Positive operators on three qubits: is (A + B)² ≥ A²?

X, Y, Z are Pauli matrices, and a string is a product of them. Show that A and B are nonnegative, and decide whether (A + B)² ≥ A², as it would be for numbers.
  (a) A = 5 − 3X₃ − Z₂Z₃; B = 2 + X₂ + Z₁X₂
  (b) A = 6 − 4X₃ + 4Z₂Z₃; B = 6 + 3X₂ − 3Z₁X₂
  (c) A = 4 + 3X₃ + 2Z₂Z₃; B = 3 + X₂ − 2Z₁X₂
  (d) A = 3 − 2X₃ − Z₂Z₃; B = 2 + X₂ + Z₁X₂

Bounds are rounded outwards (lower ones down, upper ones up).

(a) A sum Σ aP of mutually anticommuting strings squares to Σ a², so it is at least −√(Σ a²). Splitting the terms into such groups,
  −3X₃ − Z₂Z₃ ≥ −√(9 + 1) = −√10
and A ≥ 5 − √10 ≥ 1.83. Likewise
  X₂ + Z₁X₂ ≥ −2 (term by term)
and B ≥ 0. If A and B commuted, that would settle it. But AB − BA = −2iY₂Z₃ − 2iZ₁Y₂Z₃.

Anticommuting pairs drop out of the symmetric product: AB + BA = 20 − 6X₂X₃ − 6Z₁X₂X₃ − 12X₃ − 4Z₂Z₃ + 10X₂ + 10Z₁X₂, and B² = 6 + 2Z₁ + 4X₂ + 4Z₁X₂. The question is whether M = (A + B)² − A² = AB + BA + B² = 26 + 2H is nonnegative, where H = −3X₂X₃ − 3Z₁X₂X₃ − 6X₃ − 2Z₂Z₃ + 7X₂ + 7Z₁X₂ + Z₁.

Take the state (unnormalized, with Z = 1 on ↑):
  4|↑↑↑⟩ − 3|↑↑↓⟩ − 3|↑↓↑⟩ + 4|↑↓↓⟩ on sites 1, 2 and 3, with ⟨Z₁⟩ = ⟨X₂X₃⟩ = ⟨Z₁X₂X₃⟩ = 1, ⟨X₂⟩ = ⟨X₃⟩ = ⟨Z₁X₂⟩ = −24/25, ⟨Z₂Z₃⟩ = 7/25
This gives ⟨H⟩ = −3 − 3 − 6·(−24/25) − 2·(7/25) + 7·(−24/25) + 7·(−24/25) + 1 = −13.24. Then ⟨M⟩ = 26 + 2·(−13.24) = −0.48, so the inequality is false. M's least eigenvalue (uncertified) is about −0.492.

(b) Grouping the terms,
  −4X₃ + 4Z₂Z₃ ≥ −√(16 + 16) = −4√2
and A ≥ 6 − 4√2 ≥ 0.34. Likewise
  3X₂ − 3Z₁X₂ ≥ −6 (term by term)
and B ≥ 0. But AB − BA = 24iY₂Z₃ − 24iZ₁Y₂Z₃.

Now AB + BA = 72 − 24X₂X₃ + 24Z₁X₂X₃ − 48X₃ + 48Z₂Z₃ + 36X₂ − 36Z₁X₂, and B² = 54 − 18Z₁ + 36X₂ − 36Z₁X₂. The question is whether M = AB + BA + B² = 126 + 6H is nonnegative, where H = −4X₂X₃ + 4Z₁X₂X₃ − 8X₃ + 8Z₂Z₃ + 12X₂ − 12Z₁X₂ − 3Z₁.

Take the state:
  2|↓↑↑⟩ − 3|↓↑↓⟩ − 3|↓↓↑⟩ + 2|↓↓↓⟩ on sites 1, 2 and 3, with ⟨Z₁⟩ = ⟨Z₁X₂X₃⟩ = −1, ⟨X₂⟩ = ⟨X₃⟩ = −12/13, ⟨Z₁X₂⟩ = 12/13, ⟨X₂X₃⟩ = 1, ⟨Z₂Z₃⟩ = −5/13
This gives ⟨H⟩ = −4 + 4·(−1) − 8·(−12/13) + 8·(−5/13) + 12·(−12/13) − 12·(12/13) − 3·(−1) = −297/13 ≤ −22.8461. Then ⟨M⟩ = 126 + 6·(−297/13) = −144/13 ≤ −11.0769, so the inequality is false. M's least eigenvalue is about −11.331.

(c) Grouping the terms,
  3X₃ + 2Z₂Z₃ ≥ −√(9 + 4) = −√13
and A ≥ 4 − √13 ≥ 0.39. Likewise
  X₂ − 2Z₁X₂ ≥ −3 (term by term)
and B ≥ 0. But AB − BA = 4iY₂Z₃ − 8iZ₁Y₂Z₃.

Now AB + BA = 24 + 6X₂X₃ − 12Z₁X₂X₃ + 18X₃ + 12Z₂Z₃ + 8X₂ − 16Z₁X₂, and B² = 14 − 4Z₁ + 6X₂ − 12Z₁X₂. The question is whether M = AB + BA + B² = 38 + 2H is nonnegative, where H = 3X₂X₃ − 6Z₁X₂X₃ + 9X₃ + 6Z₂Z₃ + 7X₂ − 14Z₁X₂ − 2Z₁.

Take the state:
  2|↓↑↑⟩ + 3|↓↑↓⟩ − 3|↓↓↑⟩ − 2|↓↓↓⟩ on sites 1, 2 and 3, with ⟨Z₁⟩ = ⟨X₂X₃⟩ = −1, ⟨X₂⟩ = −12/13, ⟨X₃⟩ = ⟨Z₁X₂⟩ = 12/13, ⟨Z₂Z₃⟩ = −5/13, ⟨Z₁X₂X₃⟩ = 1
This gives ⟨H⟩ = 3·(−1) − 6 + 9·(12/13) + 6·(−5/13) + 7·(−12/13) − 14·(12/13) − 2·(−1) = −265/13 ≤ −20.3846. Then ⟨M⟩ = 38 + 2·(−265/13) = −36/13 ≤ −2.7692, so the inequality is false. M's least eigenvalue is about −2.833.

(d) Grouping the terms,
  −2X₃ − Z₂Z₃ ≥ −√(4 + 1) = −√5
and A ≥ 3 − √5 ≥ 0.76. Likewise
  X₂ + Z₁X₂ ≥ −2 (term by term)
and B ≥ 0. But AB − BA = −2iY₂Z₃ − 2iZ₁Y₂Z₃.

Now AB + BA = 12 − 4X₂X₃ − 4Z₁X₂X₃ − 8X₃ − 4Z₂Z₃ + 6X₂ + 6Z₁X₂, and B² = 6 + 2Z₁ + 4X₂ + 4Z₁X₂. The question is whether M = AB + BA + B² = 18 + 2H is nonnegative, where H = −2X₂X₃ − 2Z₁X₂X₃ − 4X₃ − 2Z₂Z₃ + 5X₂ + 5Z₁X₂ + Z₁.

Take the state:
  4|↑↑↑⟩ − 3|↑↑↓⟩ − 3|↑↓↑⟩ + 4|↑↓↓⟩ on sites 1, 2 and 3, with ⟨Z₁⟩ = ⟨X₂X₃⟩ = ⟨Z₁X₂X₃⟩ = 1, ⟨X₂⟩ = ⟨X₃⟩ = ⟨Z₁X₂⟩ = −24/25, ⟨Z₂Z₃⟩ = 7/25
This gives ⟨H⟩ = −2 − 2 − 4·(−24/25) − 2·(7/25) + 5·(−24/25) + 5·(−24/25) + 1 = −9.32. Then ⟨M⟩ = 18 + 2·(−9.32) = −0.64, so the inequality is false. M's least eigenvalue is about −0.649.